9 to 61 fermions held together by a logarithmic potential in two dimensions

N identical fermions move in the two-dimensional continuum at zero total momentum, with H = Σpᵢ²/2m + Σv(rᵢⱼ) over all pairs and v(r) = ln r. Units are ħ = m = 1. They have three spin states. Bound the bottom E of the spectrum when these hold 3 + 3 + 3, 10 + 10 + 9 or 21 + 20 + 20 particles.

Bounds are rounded outwards (lower ones down, upper ones up), with each boson energy in the summary rounded up. Gaps come from the printed numbers.

Pairs. At zero total momentum H is the sum over pairs of ap² + v with a = 2/N (Hall–Post), so an even pair is above that operator's lowest even level, and an odd pair above its lowest odd one. Even pairs outnumber odd ones by at most Σ(column − row) over the Young diagram whose columns are the spin populations.
Stars. H is also half the sum, over each choice of a central particle, of the others moving independently around it in ap² + v with a = 1/(N − 1) (Lévy-Leblond). They must fill its levels by Pauli's rule. Let Fₙ be the sum of the lowest n states; labels such as 1p count the levels within a partial wave. A spin state with n particles then contributes [(N − n)Fₙ + nFₙ₋₁]/2.
Upper bounds come from determinants of oscillator orbitals, the lowest being exp(−r²/2s), filled in the order x, y, xx, xy, …. With Q quanta, their internal kinetic energy is (Q + (N − 1))/2s, and their potential energy is a sum of Talmi integrals Iₖ, the means of v in the densities r²ᵏ exp(−r²/2s). As v is concave in r², any tangent α + λr² lies above it, and that solvable problem bounds E from the same side (envelope theory).

N = 3 + 3 + 3. At a = 2/9 the even and odd levels are at least −0.2256 and 0.6341. The diagram gives 0, so at least 18 of the 36 pairs are odd, and E ≥ 18 × (−0.2256) + 18 × 0.6341 ≥ 7.35. At a = 1/8 the lowest states are at or above −0.5133 (1s) and 0.3464 (1p ×2), so E ≥ 9 F₃ + 4.5 F₂ = 9 × 0.1795 + 4.5 × (−0.1669) ≥ 0.86. The determinant has Q = 6 and ⟨H⟩ = 7/s + 15I₀ + 15I₁ + 6I₂. At s = 0.389, I₀, I₁, … ≈ −0.4141, 0.08588, 0.3359, so ⟨H⟩ ≈ 17.995 − 2.908 and E ≤ 15.09. The tangent at r = 1.17 has α ≈ −0.34300 and λ ≈ 0.36526, so E ≤ 36α + 14√(18λ) ≤ 23.55.

N = 10 + 10 + 9. At a = 2/29 the even and odd levels are at least −0.8106 and 0.0491. The diagram gives −98, so at least 252 of the 406 pairs are odd, and E ≥ 154 × (−0.8106) + 252 × 0.0491 ≥ −112.5. At a = 1/28 the lowest states are at or above −1.1396 (1s), −0.2800 (1p ×2), −0.0049 (2s), 0.1782 (1d ×2), 0.3433 (2p ×2) and 0.4917 (1f ×2), so E ≥ 19 F₁₀ + 20 F₉ + 4.5 F₈ = 19 × 0.3219 + 20 × (−0.1698) + 4.5 × (−0.6615) ≥ −0.3. The determinant has Q = 57 and ⟨H⟩ = 42.5/s + ⟨V⟩. At s = 0.209, ⟨H⟩ ≈ 203.35 − 47.65 and E ≤ 155.7. The tangent at r = 1.13 has α ≈ −0.37778 and λ ≈ 0.39157, so E ≤ 406α + 85√(58λ) ≤ 251.7.

N = 21 + 20 + 20. At a = 2/61 the even and odd levels are at least −1.183 and −0.323. The diagram gives −530, so at least 1180 of the 1830 pairs are odd, and E ≥ 650 × (−1.183) + 1180 × (−0.323) ≥ −1151. At a = 1/60 the lowest states are at or above −1.521 (1s), −0.661 (1p ×2), −0.386 (2s), −0.203 (1d ×2), −0.038 (2p ×2), 0.110 (1f ×2), 0.130 (3s), 0.228 (2d ×2), 0.347 (3p ×2), 0.349 (1g ×2), 0.440 (2f ×2), 0.468 (4s) and 0.532 (3d ×2), so E ≥ 20 F₂₁ + 51.5 F₂₀ + 20 F₁₉ = 20 × 0.367 + 51.5 × (−0.165) + 20 × (−0.633) ≥ −14. The determinant has Q = 200 and ⟨H⟩ = 130/s + ⟨V⟩. At s = 0.142, ⟨H⟩ ≈ 915.5 − 252.7 and E ≤ 663. The tangent at r = 1.11 has α ≈ −0.3956 and λ ≈ 0.4058, so E ≤ 1830α + 260√(122λ) ≤ 1106.

Summary. The first bound puts every pair in the even level. The gap is between the best lower bound and the upper one, relative to the trial state's kinetic energy.
N | no Pauli rule | parity | stars | upper bound | gap
3 + 3 + 3 | −8.13 | 7.35 | 0.86 | 15.09 | 43% (parity)
10 + 10 + 9 | −329.2 | −112.5 | −0.3 | 155.7 | 77% (stars)
21 + 20 + 20 | −2165 | −1151 | −14 | 663 | 74% (stars)
Subtracting the energy of a Gaussian state of as many bosons proves that antisymmetry costs at least 7.35 + 6.98 = 14.33 for N = 9, −0.3 + 316.3 = 316.0 for N = 29 and −14 + 2106 = 2092 for N = 61.